Li₃H⁹⁺ as a rectangle, lowest π state: a lower bound from the local energy of a combination of Slater functions

An electron moves around these fixed nuclei, with positions (x, y, z) in bohr:
  1: charge 1 at (1.29, 0.92, 0)
  2: charge 3 at (1.29, −0.48, 0)
  3: charge 3 at (−0.67, 0.92, 0)
  4: charge 3 at (−0.67, −0.48, 0)
E is the lowest level that is odd in z. In atomic units, without the constant repulsion between the nuclei, H = −∇²/2 + V, where V is the sum over the nuclei of −(charge)/(distance from the nucleus). The lowest such state is χ = z times a positive function, as it has no nodes beyond those that its symmetry forces. Since ∇²χ = 0, ∇²(χf) = χΔf, where Δf = ∇²f + 2∇χ·∇f/χ.
A variational calculation with many Gaussians gives E ≈ −5.0185 (computed). The task is to prove a lower bound without a basis set.

Terms that are alike share a coefficient, and are written as sums:
  Σ is over all the nuclei
  Σ_B is over nucleus 2
  Σ_C is over nucleus 3
  Σ_D is over nucleus 4
  Σ_K is over the pair (1, 2), 1.4 apart
  Σ_L is over the pair (3, 4), 1.4 apart
  Σ_N is over the pair (2, 4), 2.0 apart
  Σ_O is over the pair (1, 4), 2.4 apart
  Σ_P is over the pair (2, 3), 2.4 apart
Inside a sum, a is the electron's distance from the first nucleus and b from the second. So |∇a| = 1 and Δa = 4/a, and c = ∇a·∇b is the cosine of the angle between the directions to the two nuclei. Also r² = x² + y² + z².

For a positive function P, which may have cusps but no kink across a surface, the local energy of φ = χP is
  W = Hφ/φ = V − ΔP/(2P).
For any state ψ of this symmetry, integration by parts gives ⟨ψ|H − W|ψ⟩ = ∫|∇ψ − ψ∇φ/φ|²/2 ≥ 0, so E ≥ inf W (Barta's inequality). If P is a linear combination of fixed functions, W ≥ a given bound is one linear constraint on the coefficients for each point, so the best bound comes from linear programs, and needs no integrals. Only a few constraints are active. Adding a multiple of f to P changes W at the rate ((V − W)f − Δf/2)/P. The sum of these rates, weighted by the active constraints' Lagrange multipliers, is the rate at which the best bound starts to change, so it gives the coefficient's sign. The exception is an f that outgrows P far away, as a negative coefficient would then make P negative. Limits are for ε → 0⁺. Where W diverges, the constraint is that its leading coefficient is not negative, and the rates are those of that coefficient. The rates use the printed coefficients. Multipliers and optimized values are only computed. The multipliers add up to 1, apart from those where W diverges, and negligible ones are left out. “Proved” means that P > 0 and W ≥ the bound were verified for all configurations by interval arithmetic on boxes, with 1/r as a coordinate far away, and with each pole bounded through its coefficient. Proved bounds are rounded down, and the gaps and their percentages come from the bounds and E as printed.

Far away, W tends to −k²/2 if P falls off as exp(−kr), so the bound can only approach E if k ≤ √(−2E) ≈ 3.17. Start with equal orbitals on all the nuclei, P = Σ(exp(−2.8a)). At a nucleus, W has a pole with coefficient 5.6/P minus the charge. For one nucleus of each kind:
  nucleus 1: P ≈ 1.025, coefficient 4.463
  nucleus 2: P ≈ 1.025, coefficient 2.463
  nucleus 3: P ≈ 1.025, coefficient 2.463
  nucleus 4: P ≈ 1.025, coefficient 2.463
No pole is negative, and E ≥ −7.7 is proved, which leaves a gap of 2.7 to the computed E. W is lowest at (0.2, 0.1, 0), 1.0 from nucleus 4, which is constraint (1).

Each new term comes from a scan of simple ones, with exponents and constants sized from the variational calculation. Every candidate in turn is added, with all the coefficients roughly optimized, and is set aside if that fails or makes them very large. One of the rest is picked by how close its bound comes to the computed E, with a penalty for a long formula. The other candidates shown are sampled afterwards, favouring those that gain, but leaving out any that beat it or nearly tie. Pairs of the candidates shown are tried too, though some may be skipped. A pair is kept only if it looks clearly better than those tried that include the term picked and have no tiny coefficient. The search also tries dropping a term that it added earlier. These tries are reported only when they are adopted.

Round 1. About 200 candidates are tried for a term βf, including these:
  f = Σ_P(exp(−2.8b)/(1 + a)), Δf = Σ_P((−11.2/(b(1 + a)) + 7.84/(1 + a) − 4/(a(1 + a)²) + 5.6c/(1 + a)² + 2/(1 + a)³) exp(−2.8b)).
  f = Σ_O(exp(−2.24a − 0.56b)), Δf = Σ_O((−8.96/a − 2.24/b + 0.3136(17 + 8c)) exp(−2.24a − 0.56b)).
  f = Σ_O(exp(−1.4a − 2.8b)), Δf = Σ_O((−5.6/a − 11.2/b + 1.96(5 + 4c)) exp(−1.4a − 2.8b)).
  f = Σ_L((b − a) exp(−2.8b)), Δf = Σ_L((−4/a + 4/b − 16.8 + 11.2a/b − 7.84a + 7.84b + 5.6c) exp(−2.8b)).
With all the coefficients optimized again:
  f | rate at (1) | best β | bound
  Σ_P(exp(−2.8b)/(1 + a)) | 0.18 | 12 | −7.21
  Σ_O(exp(−2.24a − 0.56b)) | 0.38 | 4.9 | −7.12
  Σ_O(exp(−1.4a − 2.8b)) | 0.31 | 20 | −6.33
  Σ_L((b − a) exp(−2.8b)) | 0.70 | 0.45 | −7.40
Keep Σ_O(exp(−1.4a − 2.8b)), so that P = Σ(exp(−2.8a)) + β Σ_O(exp(−1.4a − 2.8b)).
With β = 20, E ≥ −6.34 is proved, which leaves a gap of 1.3.
At the optimum, the active constraint is:
  (1) (0.2, 0.1, 1.4), 1.7 from nucleus 4: multiplier 1

Round 2. About 200 candidates are tried for a term γf, including these:
  f = Σ_P((a − b) exp(−2.8a)), Δf = Σ_P((4/a − 4/b − 16.8 + 11.2b/a + 7.84a − 7.84b + 5.6c) exp(−2.8a)).
  f = Σ_P((a + b) exp(−1.4a − 1.4b)), Δf = Σ_P((4/a − 5.6(a + b)/a + 4/b − 5.6(a + b)/b − 5.6(1 + c) + 3.92(1 + c)(a + b)) exp(−1.4a − 1.4b)). It outgrows P far away, so on its own it needs γ ≥ 0.
  f = Σ_O((b − a) exp(−2.8b)), Δf = Σ_O((−4/a + 4/b − 16.8 + 11.2a/b − 7.84a + 7.84b + 5.6c) exp(−2.8b)).
  f = Σ_L(ab exp(−1.4a − 1.4b)), Δf = Σ_L((4a/b + 4b/a − 2.8a(3 + c) − 2.8b(3 + c) + 2c + 3.92ab(1 + c)) exp(−1.4a − 1.4b)). It outgrows P far away, so on its own it needs γ ≥ 0.
  f = Σ_K(exp(−1.4a − 1.4b)), Δf = Σ_K((−5.6/a − 5.6/b + 3.92(1 + c)) exp(−1.4a − 1.4b)).
  f = Σ_L(exp(−2.8a)/(1 + b)), Δf = Σ_L((−11.2/(a(1 + b)) + 7.84/(1 + b) − 4/(b(1 + b)²) + 5.6c/(1 + b)² + 2/(1 + b)³) exp(−2.8a)).
With all the coefficients optimized again:
  f | rate at (1) | best γ | bound
  Σ_P((a − b) exp(−2.8a)) | 0.39 | 0.30 | −6.26
  Σ_P((a + b) exp(−1.4a − 1.4b)) | 1.2 | 0.10 | −6.26
  Σ_O((b − a) exp(−2.8b)) | 0.51 | 0.26 | −6.21
  Σ_L(ab exp(−1.4a − 1.4b)) | 1.2 | 0.066 | −6.28
  Σ_K(exp(−1.4a − 1.4b)) | 0.059 | 1.1 | −6.31
  Σ_L(exp(−2.8a)/(1 + b)) | −0.028 | no gain (meaning under about 1% of what is left to gain)
Some of their pairs, including the one that looked best, as γf + δg:
  f | g | best γ, δ | bound
  Σ_L(ab exp(−1.4a − 1.4b)) | Σ_K(exp(−1.4a − 1.4b)) | 0.048, 0.22 | −6.28
  Σ_P((a + b) exp(−1.4a − 1.4b)) | Σ_L(exp(−2.8a)/(1 + b)) | 2.4, 3.2 | −5.95
  Σ_P((a − b) exp(−2.8a)) | Σ_O((b − a) exp(−2.8b)) | 0.30, 0.23 | −6.16
  Σ_L(ab exp(−1.4a − 1.4b)) | Σ_L(exp(−2.8a)/(1 + b)) | 0.67, 0.52 | −6.18
Keep Σ_P((a + b) exp(−1.4a − 1.4b)) and Σ_L(exp(−2.8a)/(1 + b)), so that P = Σ(exp(−2.8a)) + β Σ_O(exp(−1.4a − 2.8b)) + γ Σ_P((a + b) exp(−1.4a − 1.4b)) + δ Σ_L(exp(−2.8a)/(1 + b)).
With δ = 3, γ = 2 and β = 20, E ≥ −5.97 is proved, which leaves a gap of 0.95.

Round 3. About 200 candidates are tried for a term ηf, including these:
  f = Σ_O(exp(−2.8a)/(3 + b)), Δf = Σ_O((−11.2/(a(3 + b)) + 7.84/(3 + b) − 4/(b(3 + b)²) + 5.6c/(3 + b)² + 2/(3 + b)³) exp(−2.8a)).
  f = Σ_N(a exp(−2.8b)), Δf = Σ_N((4/a − 11.2a/b + 7.84a − 5.6c) exp(−2.8b)).
  f = Σ_D(a² exp(−4a)), Δf = Σ_D((10 − 32a + 16a²) exp(−4a)).
  f = Σ_B(a exp(−4a)), Δf = Σ_B((4/a − 24 + 16a) exp(−4a)).
With all the coefficients optimized again:
  f | best η | bound
  Σ_O(exp(−2.8a)/(3 + b)) | −4.6 | −5.93
  Σ_N(a exp(−2.8b)) | 0.39 | −5.90
  Σ_D(a² exp(−4a)) | 5.5 | −5.70
  Σ_B(a exp(−4a)) | no gain
Keep Σ_D(a² exp(−4a)), so that P = Σ(exp(−2.8a)) + β Σ_O(exp(−1.4a − 2.8b)) + γ Σ_P((a + b) exp(−1.4a − 1.4b)) + δ Σ_L(exp(−2.8a)/(1 + b)) + η Σ_D(a² exp(−4a)).
With η = 5, δ = 6, γ = 6 and β = 30, E ≥ −5.72 is proved, which leaves a gap of 0.70.

Round 4. So far k = 2.8. Try other values in P = Σ(exp(−ka)) + β Σ_O(exp(−0.5ka − kb)) + γ Σ_P((a + b) exp(−0.5ka − 0.5kb)) + δ Σ_L(exp(−ka)/(1 + b)) + η Σ_D(a² exp(−4a)), optimizing the coefficients for each:
  k = 2.2: −6.02
  k = 2.5: −5.89
  k = 2.7: −5.74
  k = 2.8: −5.70
  k = 2.9: −5.68
  k = 3.1: −5.72
Keep k = 2.9, so that P = Σ(exp(−2.9a)) + β Σ_O(exp(−1.45a − 2.9b)) + γ Σ_P((a + b) exp(−1.45a − 1.45b)) + δ Σ_L(exp(−2.9a)/(1 + b)) + η Σ_D(a² exp(−4a)).
With η = 5, δ = 6, γ = 6.5 and β = 30, E ≥ −5.69 is proved, which leaves a gap of 0.67.

Round 5. About 200 candidates are tried for a term ζf, including these:
  f = Σ_K(exp(−2.9a − 1.45b)), Δf = Σ_K((−11.6/a − 5.8/b + 2.1025(5 + 4c)) exp(−2.9a − 1.45b)).
  f = Σ_C(exp(−2.9a)/(3 + a)), Δf = Σ_C((−11.6/(a(3 + a)) + 8.41/(3 + a) − 4/(a(3 + a)²) + 5.8/(3 + a)² + 2/(3 + a)³) exp(−2.9a)).
  f = Σ_P(exp(−2.9b)/(3 + a)), Δf = Σ_P((−11.6/(b(3 + a)) + 8.41/(3 + a) − 4/(a(3 + a)²) + 5.8c/(3 + a)² + 2/(3 + a)³) exp(−2.9b)).
  f = Σ_K(b² exp(−2.9a)), Δf = Σ_K((10 − 11.6b²/a + 8.41b² − 11.6bc) exp(−2.9a)). It outgrows P far away, so ζ ≥ 0.
With all the coefficients optimized again:
  f | best ζ | bound
  Σ_K(exp(−2.9a − 1.45b)) | no gain
  Σ_C(exp(−2.9a)/(3 + a)) | −8.5 | −5.59
  Σ_P(exp(−2.9b)/(3 + a)) | −18 | −5.57
  Σ_K(b² exp(−2.9a)) | no gain
Keep Σ_P(exp(−2.9b)/(3 + a)), so that P = Σ(exp(−2.9a)) + β Σ_O(exp(−1.45a − 2.9b)) + γ Σ_P((a + b) exp(−1.45a − 1.45b)) + δ Σ_L(exp(−2.9a)/(1 + b)) + η Σ_D(a² exp(−4a)) + ζ Σ_P(exp(−2.9b)/(3 + a)).
With ζ = −20, η = 4.4, δ = 11, γ = 11 and β = 33, E ≥ −5.59 is proved, which leaves a gap of 0.57.

So far, P = Σ(exp(−2.9a)) + 33 Σ_O(exp(−1.45a − 2.9b)) + 11 Σ_P((a + b) exp(−1.45a − 1.45b)) + 11 Σ_L(exp(−2.9a)/(1 + b)) + 4.4 Σ_D(a² exp(−4a)) − 20 Σ_P(exp(−2.9b)/(3 + a))
gives E ≥ −5.59. The gap is 11% of the binding energy, −E.

The search went further. Those steps are left out, as each gained little or was not proved, but they did lead to a better bound. The best one proved is E ≥ −5.51, which leaves a gap of 0.49, and comes from
  P = Σ(exp(−2.9a)) + 50 Σ_O(exp(−1.45a − 2.9b)) + 30 Σ_P((a + b) exp(−1.45a − 1.45b)) + 31 Σ_L(exp(−2.9a)/(1 + b)) + 16 Σ_D(a² exp(−4a)) − 50 Σ_P(exp(−2.9b)/(3 + a)) + 17 Σ_N(exp(−2.9b)/(3 + a)).